The dipole moment μ_y of HOO⁻ from density matrices under an energy cap

HOO⁻ lies in the yz plane, with z pointing from O to O′ and H on the +y side. It has O–H = 0.97 Å, O–O′ = 1.52 Å and ∠HOO′ = 98°. Ĥ is the Coulomb Hamiltonian of 12 electrons (6 more are frozen) in 8 orbitals: 4a′² 5a′² 1a″² 6a′² 7a′² 2a″² of Hartree–Fock (RHF) in aug-cc-pVDZ, and the 2 virtual combinations closest to the STO-3G space. Its rounded integrals define a finite-basis problem, not the continuum one. Energies are in mEh, with totals counted from E(RHF) = −150.183 Eh. The Fock levels are 4a′ −831 (70% on O′), 5a′ −388 (69% on O), 1a″ −283 (72% on O), 6a′ −251 (60% on O), 7a′ −144 (89% on O′), 2a″ −118 (72% on O′), 8a′ 634 (64% on O′) and 9a′ 818 (60% on H). Percentages are uncertified weights of orbitals on atoms and, below, of vectors in excitations i → a of the RHF determinant (only the largest are listed).

ψ is the lowest of 184 ¹A′ states (in Cs), and A is the dipole moment μ_y, Σqy over all charges q, about the centre of nuclear charge (in D). Operators are projected on these states. Enclose ⟨A⟩ in ψ by semidefinite programs over the 616 elements of the one- and two-electron density matrices, given the electron number N, the spin S and an upper bound U on the energy. Bounds are rounded outwards. Widths are taken from the printed bounds; other table entries, intermediate steps and diagnostics use unrounded values.

The one-electron matrix of A has the rounded eigenvalues −4.73, −1.48, 0.12, 0.14, 0.26, 0.27, 0.93, 2.01, and the frozen electrons add 0.57. Filling the unrounded ones from either end with 6 pairs gives A₋ = −10.3 ≤ A ≤ A₊ = 8.1. Shell by shell, RHF gives 0.5668 (frozen electrons) − 2×0.0467 (4a′) − 2×0.2916 (5a′) + 2×0.1527 (1a″) + 2×0.3360 (6a′) + 2×0.1821 (7a′) + 2×0.2236 (2a″) ≈ 1.679. Every state has ⟨O†O⟩ ≥ 0 for O ~ aa (D), a†a† (Q) and a†a (G), and ⟨O†O + OO†⟩ ≥ 0 for aaa (T1). For O ~ a†a that keep its spin and spatial symmetry, the eigenstate ψ also obeys 16 Brillouin equations ⟨[Ĥ, O]⟩ = 0 (B) and, being the lowest, stability, ⟨[O†, [Ĥ, O]]⟩ ≥ 0 (St). So ⟨A⟩ lies between the extremes of A over all density matrices that pass these tests and have ⟨Ĥ⟩ ≤ U; no gap is needed. With U = −59.06, from full CI, verified dual solutions give these intervals, whose widths are in units of 0.104, the distance from RHF's 1.679 to the uncertified true 1.575:
conditions | largest block | seconds | energy ≥ | ⟨A⟩ | width
D and occupations ≤ 2 | 24 | 0.50 | −10800 | [−10.3, 8.1] | 180
DQ | 24 | 1.1 | −140 | [−1.9, 2.9] | 46
DQG | 40 | 2.7 | −61.5 | [1.22, 1.90] | 6.5
DQG + B | 40 | 2.8 | −61.5 | [1.46, 1.65] | 1.8
DQG + T1 | 94 | 11 | −60.7 | [1.29, 1.84] | 5.3
DQG + T1 + B | 94 | 12 | −60.7 | [1.48, 1.63] | 1.4

B removes 72% of the DQG width. It cannot raise the energy bound, since the relaxed set is closed under orbital rotations. T1 takes the distance from that bound to U from 2.44 to 1.64, for which a square-root law predicts a width of 0.68×√(1.64/2.44) ≈ 0.56; it is 0.55. Keeping occupations between 0 and 2, DQG + B gives [1.44, 1.66] without D, [0.84, 1.79] without Q and [−1.3, 1.8] without G.

On states of this N and S, with the squares O†O sorted by O's spin, the DQG certificates read, with rounded multipliers, A − 1.22 ⪰ 0.0706(U − Ĥ) + squares, whose mean in ψ includes 69% from singlet G, 10% from triplet G and 10% from singlet Q; and 1.90 − A ⪰ 0.0666(U − Ĥ) + squares, whose mean in ψ includes 70% from singlet G, 11% from singlet Q and 9.1% from triplet G. DQG's extreme one-electron density matrices (uncertified) differ most in:
element | of A | at the minimum | in ψ | at the maximum
5a′–9a′ | 2.23 | −0.077 | −0.014 | 0.049
7a′–9a′ | 0.58 | −0.029 | −0.006 | 0.018
6a′–8a′ | 0.02 | 0.014 | 0.029 | 0.041
7a′–8a′ | 0.13 | 0.001 | 0.013 | 0.022
The minimum has |⟨[Ĥ, O]⟩| = 130 for the rotation of 5a′ into 9a′, and a violated doublet T1 condition, led by a(5a′) a(8a′) a(9a′). The maximum has |⟨[Ĥ, O]⟩| = 130 for the rotation of 5a′ into 9a′, and a violated doublet T1 condition, led by a(5a′) a(8a′) a(9a′).

Looser caps give these intervals, beside the extremes over genuine states under the same cap:
cap U | all ¹A′ states (uncertified) | DQG | DQG + B | DQG + B + St
none | – | [−10.3, 8.1] | [−7.1, 3.4] | [−5.3, 2.5]
0 (RHF) | [−0.2, 3.1] | [−0.3, 3.1] | [0.89, 1.84] | [0.89, 1.84]
−57.9 (CISD) | [1.34, 1.80] | [1.15, 1.97] | [1.44, 1.66] | [1.44, 1.66]
−59.06 (full CI) | [1.564, 1.585] | [1.22, 1.90] | [1.46, 1.65] | [1.46, 1.65]

Under the RHF and CISD caps, DQG + B gives a narrower interval than perfect knowledge of which density matrices belong to states would. With no cap, B and St leave 42% of DQG's interval, and B alone 57%. The RHF value, 1.679, is first excluded by DQG + B, and DQG + T1 + B proves that correlation in this space lowers ⟨A⟩ by 0.04 to 0.20 D. ⟨A⟩ is positive, as DQG is the first to prove.